Bounds on the magnetization of the t–J model on a chain with pentagons and four sites per cell at n = 1/2

Spin-½ electrons move on an infinite one-dimensional lattice with sites A, B, C and D in each cell, and the operators c are projected so that no site is doubly occupied. Each cell's bonds, with the far end's cell offset in brackets, are of three types:
  α: A–B, B–C
  β: A–D, D–C(1)
  γ: D–D(1)
Coordination numbers are 2 for A, B and C, and 4 for D.

  H = Σ_bonds [−t T_ij + J(S_i·S_j − (1/4) n_i n_j)],

with T_ij = Σ_σ (c†_iσ c_jσ + h.c.), n_i = n_i↑ + n_i↓ and S_i the spin at i. Here t = −1 and J = 0.2. There are n = 1/2 electrons per site, or 2 per cell. Let m be twice the total Sᶻ per site, and e(m) the lowest energy per site at that m. How large can m be in a ground state, with and without a field term −b m?

Bounds are rounded outwards (lower ones down, upper ones up), the lines' intercepts down and trial values Φ up. Percentages come from the printed numbers, and the percentage of saturation is rounded up.

Lower bounds come from Anderson's argument. In a symmetry-averaged state equivalent terms have equal means, so one cell of H − μ Σ n_i − 2bSᶻ has the same mean as any cluster operator h with the same total coefficient for each type of term. That mean is at least the lowest level of h over all particle numbers. The equivalent sites are A ~ C. The coefficients are optimized on the sites D0 A1 B1 C1 D1, and then on D0 A1 B1 C1 D1 A2 B2 C2 D2, there with T_ij and S_i·S_j allowed on further pairs, in 4 s a point. Sites are named by position, so B1 is site B of cell 1. Upper bounds are from matrix-product states of bond dimension up to 56. The gap between the two is given relative to the energy 0.7206 that the lowest trial state gains over uncorrelated sites, filled at random. These have energy −0.0156.

At m = 1/8, with sites numbered from 1 as listed, the coefficients on five sites, at μ = −0.08 and b = 0, round to
  h = 2(T_23 + T_34)/2 + 2(T_14 + T_25)/2 + T_15 + 0.4(S_2·S_3 + S_3·S_4)/2 + 0.4(S_1·S_4 + S_2·S_5)/2 + 0.2 S_1·S_5 − 0.1(n_2 n_3 + n_3 n_4)/2 − 0.1(n_1 n_4 + n_2 n_5)/2 − 0.05 n_1 n_5 + 0.16(n_2 + n_4)/2 + 0.08 n_3 + 0.08(n_1 + n_5)/2.
With 0, 1, 2, … electrons the lowest levels are about 0.00, −1.57, −3.108, −3.107, −2.20, −0.30. The proved minimum gives e ≥ [−3.1083 − 0.08 × 2]/4 ≥ −0.8171. A separate certificate, not shown, has less rounded coefficients, and its own minimum over all particle numbers gives −0.8169.

At m = 3/8, the coefficients on five sites, at μ = 0.21 and b = 0.52, round to
  h = 2(T_23 + T_34)/2 + 2(T_14 + T_25)/2 + T_15 + 0.4(S_2·S_3 + S_3·S_4)/2 + 0.4(S_1·S_4 + S_2·S_5)/2 + 0.2 S_1·S_5 − 0.1(n_2 n_3 + n_3 n_4)/2 − 0.1(n_1 n_4 + n_2 n_5)/2 − 0.05 n_1 n_5 − 0.42(n_2 + n_4)/2 − 0.21 n_3 − 0.21(n_1 + n_5)/2 − 2.08(Sᶻ_2 + Sᶻ_4)/2 − 1.04 Sᶻ_3 − 1.04(Sᶻ_1 + Sᶻ_5)/2.
The levels are about 0.00, −2.32, −4.420, −4.418, −4.36, −2.92. The proved minimum gives e ≥ [−4.4200 + 0.21 × 2 + 0.52 × 1.5]/4 = −0.8050. A separate certificate with less rounded coefficients gives −0.8046.

The table's other lower bounds, including all those on 9 sites, come from separate certificates that are not shown. Unless stated otherwise, what follows uses the better lower bound in each row. Full polarization is m = 1/2. Each certificate holds at every m, as a line of slope b below e(m).
m | lower bound, 5 sites | lower bound, 9 sites | upper bound | gap | the better bound's line
0 | −0.8169 | −0.7651 | −0.7362 | 4.0% | −0.7651
1/8 | −0.8169 | −0.7631 | −0.7324 | 4.3% | −0.7671 + 0.032m
1/6 | −0.8169 | −0.7617 | −0.7308 | 4.3% | −0.7677 + 0.036m
1/4 | −0.8169 | −0.7556 | −0.7268 | 4.0% | −0.7874 + 0.127m
1/3 | −0.8169 | −0.7421 | −0.7199 | 3.1% | −0.8145 + 0.217m
3/8 | −0.8046 | −0.7326 | −0.7147 | 2.5% | −0.8204 + 0.234m
1/2 | −0.7399 | −0.7022 | −0.6933 | 1.2% | –
At full polarization any large enough b will do, so no line is listed.

Without a field, no line may lie above a trial energy at the ground state's m. Here the state with m = 0 reaches −0.7362, so m ≤ (−0.7362 + 0.8204)/0.234 ≤ 0.36. That is 72% of saturation at most. By convexity and spin reversal e(0) is the minimum, so full polarization costs at least −0.7022 + 0.7362 = 0.034 and at most −0.6933 + 0.7651 = 0.0718 per site. To beat the state with m = 1/3, saturation needs b ≥ (−0.7022 + 0.7199)/(1/6) ≥ 0.106.

In a field, m minimizes e − bm. A line a + sm and a trial value Φ of e − bm then require a + (s − b)m ≤ Φ.
  At b = 0.04 the state with m = 1/6 reaches −0.7374, so m ≤ (−0.7374 + 0.8204)/(0.234 − 0.04) ≤ 0.43.
  At b = 0.14 the state with m = 3/8 reaches −0.7672, so m ≥ (−0.7672 + 0.7651)/(0 − 0.14) ≥ 0.01.
  At b = 0.18 the state with m = 1/2 reaches −0.7833, so m ≥ (−0.7833 + 0.7671)/(0.032 − 0.18) ≥ 0.10.
  At b = 0.1 the table's lines give no useful limit on m.

Convexity also brackets the field that holds a given m between chords (lower limits under 0.01 are left out):
  m = 1/8: b ≤ (−0.6933 + 0.7631)/0.375 ≤ 0.19
  m = 1/6: b ≤ (−0.6933 + 0.7617)/(1/3) ≤ 0.21
  m = 1/4: b ≤ (−0.6933 + 0.7556)/0.25 ≤ 0.25
  m = 1/3: b ≤ (−0.6933 + 0.7421)/(1/6) ≤ 0.30
  m = 3/8: b ≤ (−0.6933 + 0.7326)/0.125 ≤ 0.32